The size of the ground state of the cosh potential, from energies alone

In the continuum in three dimensions, H = −∇² + V(r) (ħ = 1, mass ½), with V(r) = 50 cosh(r). Without its wavefunction, bound the ground state's kinetic energy ⟨T⟩, ⟨r²⟩, ⟨1/r⟩, the probability P of r < 0.4, and the polarizability α, defined by the second-order shift −½αF² under a potential Fz. Each gap is relative to the middle of its interval.

Bounds are rounded outwards (lower ones down, upper ones up), and the least transition energy Δ is rounded down. Gaps and other percentages come from the printed numbers.

Validated node counts give 65.305873 < E < 65.305874 for the ground state, and put the lowest p level above 75.707317. So every dipole transition costs at least Δ = 10.4014. The Thomas–Reiche–Kuhn sum Σ(Eₙ − E)|⟨n|z|0⟩|² = 1 then gives ⟨r²⟩ ≤ 3/Δ ≤ 0.28843 and ⟨T⟩ ≥ 3Δ/4 ≥ 7.8010 (Bertlmann–Martin).

For any f, the ground-state energy E(δ) of H + δf is concave in δ, with slope ⟨f⟩ at 0. So ⟨f⟩ lies between (E(δ) − E)/δ and (E − E(−δ))/δ, which need only lower bounds on E(±δ) and the upper bound on E. A numerical wavefunction was used to choose the size of δ, but any δ gives valid bounds.

For f = T, which changes the mass:
δ | E(δ) above | lower | E(−δ) above | upper | gap
0.1 | 66.0682 | 7.62 | 64.5058 | 8.01 | 5.0%
0.02 | 65.461184 | 7.765 | 65.149059 | 7.841 | 0.97%
0.004 | 65.337054 | 7.795 | 65.274632 | 7.811 | 0.21%

For f = r²:
δ | E(δ) above | lower | E(−δ) above | upper | gap
5 | 66.6886 | 0.276 | 63.7935 | 0.303 | 9.3%
1 | 65.59175 | 0.2858 | 65.01485 | 0.2911 | 1.8%
0.2 | 65.363451 | 0.2878 | 65.248089 | 0.2890 | 0.42%

For f = 1/r:
δ | E(δ) above | lower | E(−δ) above | upper | gap
0.5 | 66.57015 | 2.528 | 64.00321 | 2.606 | 3.0%
0.1 | 65.56171 | 2.558 | 65.04849 | 2.574 | 0.62%
0.02 | 65.357163 | 2.5644 | 65.254521 | 2.5677 | 0.13%

For P, f is 1 inside r = 0.4 and 0 outside:
δ | E(δ) above | lower | E(−δ) above | upper | gap
2 | 65.9867 | 0.340 | 64.5751 | 0.366 | 7.4%
0.4 | 65.445980 | 0.3502 | 65.163771 | 0.3553 | 1.4%
0.08 | 65.334053 | 0.3522 | 65.277612 | 0.3533 | 0.31%

From ⟨T⟩ ≤ 7.811, Heisenberg's inequality gives ⟨r²⟩ ≥ 2.25/⟨T⟩ ≥ 0.28805, and its Coulomb version gives ⟨1/r⟩ ≤ √⟨T⟩ ≤ 2.7949. The first is exact for a Gaussian and the second for an exponential. At the uncertified true values, ⟨T⟩ ≈ 7.8027, ⟨r²⟩ ≈ 0.28840 and ⟨1/r⟩ ≈ 2.5661, these two inequalities miss by at most 0.02% and 8.9%, while the sum rule misses ⟨r²⟩ by at most 0.02% and ⟨T⟩ by 0.022%.

Altogether 0.28805 ≤ ⟨r²⟩ ≤ 0.28843. Since α = 2Σ|⟨n|z|0⟩|²/(Eₙ − E), Cauchy–Schwarz with the sum rule gives α ≥ ⟨r²⟩²/4.5 ≥ 0.018438 (Kirkwood), and replacing each denominator by Δ gives α ≤ 2⟨r²⟩/(3Δ) ≤ 0.018487.

The same steps for other parameters, each with its own small δ:
- V = 0.5 cosh(r) has Δ = 1.3252 and 0.9939 ≤ ⟨T⟩ ≤ 1.002, so 2.245 ≤ ⟨r²⟩ ≤ 2.264, which miss the uncertified 2.2591 by 0.62% and 0.22%. Concavity gives ⟨r²⟩ ≥ 2.256, so 1.13 ≤ α ≤ 1.14.
- V = 8 cosh(r) has Δ = 4.3827 and 3.287 ≤ ⟨T⟩ ≤ 3.294, so 0.6830 ≤ ⟨r²⟩ ≤ 0.6846, which miss the uncertified 0.68428 by 0.19% and 0.047%. Concavity gives ⟨r²⟩ ≥ 0.6835, so 0.103 ≤ α ≤ 0.105.